Sturmian bounds for H₇⁶⁺ as a capped trigonal prism

Nuclei 1–3 (charge 1) are at height z = 1, 1.2 from the z axis, at azimuths 0°, 120° and 240°; nuclei 4–6 (charge 1) are at height z = −1, 1.2 from the z axis, at azimuths 0°, 120° and 240°; nucleus 7 (charge 1) is at (0,0,2.2). They are held fixed. An electron in ℝ³, at distances r₁, …, r₇ from them, has H = −½Δ − 1/r₁ − … − 1/r₇ in atomic units. We enclose its ground energy E.

Bounds are rounded outwards (lower ones down, upper ones up), and the ratios Mv/v up for E's lower bound and down for its upper one. Gaps and percentages of −E come from the printed bounds.

The point group C₃v makes the sites within {1–3} and {4–6} equivalent. The table gives the distances Rᵢⱼ, the potential of the other charges Zⱼ, and ⟨H⟩ (rounded up) in each nucleus's own 1s orbital. Distances, overlaps and matrices are shown rounded, but used unrounded.
site | to 1 | to 2 | to 3 | to 4 | to 5 | to 6 | to 7 | Σ Zⱼ/Rᵢⱼ | 1s energy
1 | 0 | 2.08 | 2.08 | 2 | 2.88 | 2.88 | 1.70 | 2.74 | −3.10
4 | 2 | 2.88 | 2.88 | 0 | 2.08 | 2.08 | 3.42 | 2.45 | −2.86
7 | 1.70 | 1.70 | 1.70 | 3.42 | 3.42 | 3.42 | 0 | 2.65 | −2.98
Site 1 gives E ≤ −3.10, and merging all 7 units of charge gives E ≥ −24.5.

In the inner product of −½Δ + k²/2, k/rᵢ = Σₙ Pᵢₙ/n, where Pᵢₙ projects on the n² Sturmians of shell n about site i (hydrogen orbitals, all with exponent k). So H ≥ −k²/2 exactly when K = Σ ZᵢPᵢₙ/n is at most k (Birman–Schwinger). Past shell N, replacing 1/n by 1/(N+1) raises K and gives a lower bound on E, while replacing it by 0 gives an upper bound. As Σₙ Pᵢₙ = 1, either leaves a finite matrix.

For N = 1, K ≤ 3.5 + ½Σ ZᵢPᵢ₁, and that sum's nonzero eigenvalues are those of Mᵢⱼ = S(Rᵢⱼ)Zⱼ, with the overlap S(R) = (1+kR)e^(−kR). For a positive v, the top one lies between the least and greatest (Mv)ᵢ/vᵢ (Collatz–Wielandt). At k = 4.1, S(1.70) = 0.0076, S(2) = 0.0025, S(2.08) = 0.0019 and the rest are under 0.0005. With v = 1 the greatest ratio is 1.023. So K ≤ 3.5 + 1.023/2 ≤ 4.1, and E ≥ −8.405.
For the upper bound, K ≥ Σ ZᵢPᵢ₁. At k = 1.65, S(1.70) = 0.231, S(2) = 0.159, S(2.08) = 0.144, S(2.88) = 0.049 and S(3.42) = 0.024. Here are M, with its columns summed over equivalent sites, and a v:
M | 1–3 | 4–6 | 7 | v | Mv/v
1 | 1.287 | 0.257 | 0.231 | 3 | 1.689
4 | 0.257 | 1.287 | 0.024 | 2 | 1.708
7 | 0.693 | 0.071 | 1 | 3 | 1.740
So K reaches 1.689 ≥ 1.65, and E ≤ −1.36125.

More shells, with k tuned, give these bounds in interval arithmetic. Only functions invariant under C₃v are needed, as the ground state is positive.
N | functions | tail 7/(N+1) | lower | upper | gap/(−E) | time
1 | 3 | 7/2 | −8.04 | −1.40 | 180% | 30 ms
2 | 11 | 7/3 | −4.74 | −2.23 | 68% | 30 ms
3 | 26 | 7/4 | −3.91 | −2.99 | 25% | 20 ms
4 | 51 | 7/5 | −3.75 | −3.45 | 8.2% | 20 ms
6 | 139 | 1 | −3.695 | −3.655 | 1.1% | 40 ms
8 | 294 | 7/9 | −3.687 | −3.670 | 0.46% | 90 ms
12 | 878 | 7/13 | −3.6824 | −3.6776 | 0.13% | 0.9 s
16 | 1953 | 7/17 | −3.6815 | −3.6794 | 0.057% | 4.4 s
From N = 8 to 16 the gap falls like N^−3.0. The upper bound passes site 1's −3.10 by N = 4. An uncertified Ritz calculation in 337 Gaussians gives −3.6807.

A cut only misprices the weight beyond it. Here, uncertified, are the N = 16 trial state's weights ⟨Pᵢₙ⟩ in percent, the Gaussians' ⟨1/rᵢ⟩ = −∂E/∂Zᵢ, and the same derivative of the N = 2 lower bound.
site | n=1 | 2 | 3 | 4 | 5 | 6 | n>6 | ⟨1/rᵢ⟩ | at N=2
1 | 15.1 | 28.4 | 33.4 | 18.1 | 2.7 | 0.7 | 1.6 | 0.733 | 1.29
4 | 3.6 | 11.1 | 24.5 | 31.1 | 19.7 | 6.1 | 3.9 | 0.487 | 0.939
7 | 12.1 | 26.0 | 32.9 | 19.3 | 5.6 | 2.1 | 2.0 | 0.682 | 1.60
So ⟨−½Δ⟩ ≈ −3.681 + 3×0.733 + 3×0.487 + 0.682 ≈ 0.66. Cutting only some sites from 12 shells to 2 drops the lower bound from −3.683 to −4.243 for {4–6} (15% of −E), −3.851 for {1–3} (4.6%) and −3.748 for {7} (1.8%).

Taking one nucleus away, with the others fixed, releases its repulsion less the rise in E:
removed | N | new E | repulsion lost | net energy released
1 | 9 | [−3.080, −3.069] | [2.7448, 2.7449] | [2.132, 2.146]
4 | 9 | [−3.250, −3.239] | [2.4482, 2.4483] | [2.005, 2.019]
7 | 16 | [−3.1380, −3.1363] | [2.6455, 2.6456] | [2.1003, 2.1042]
Losing nucleus 1 provably releases most among these.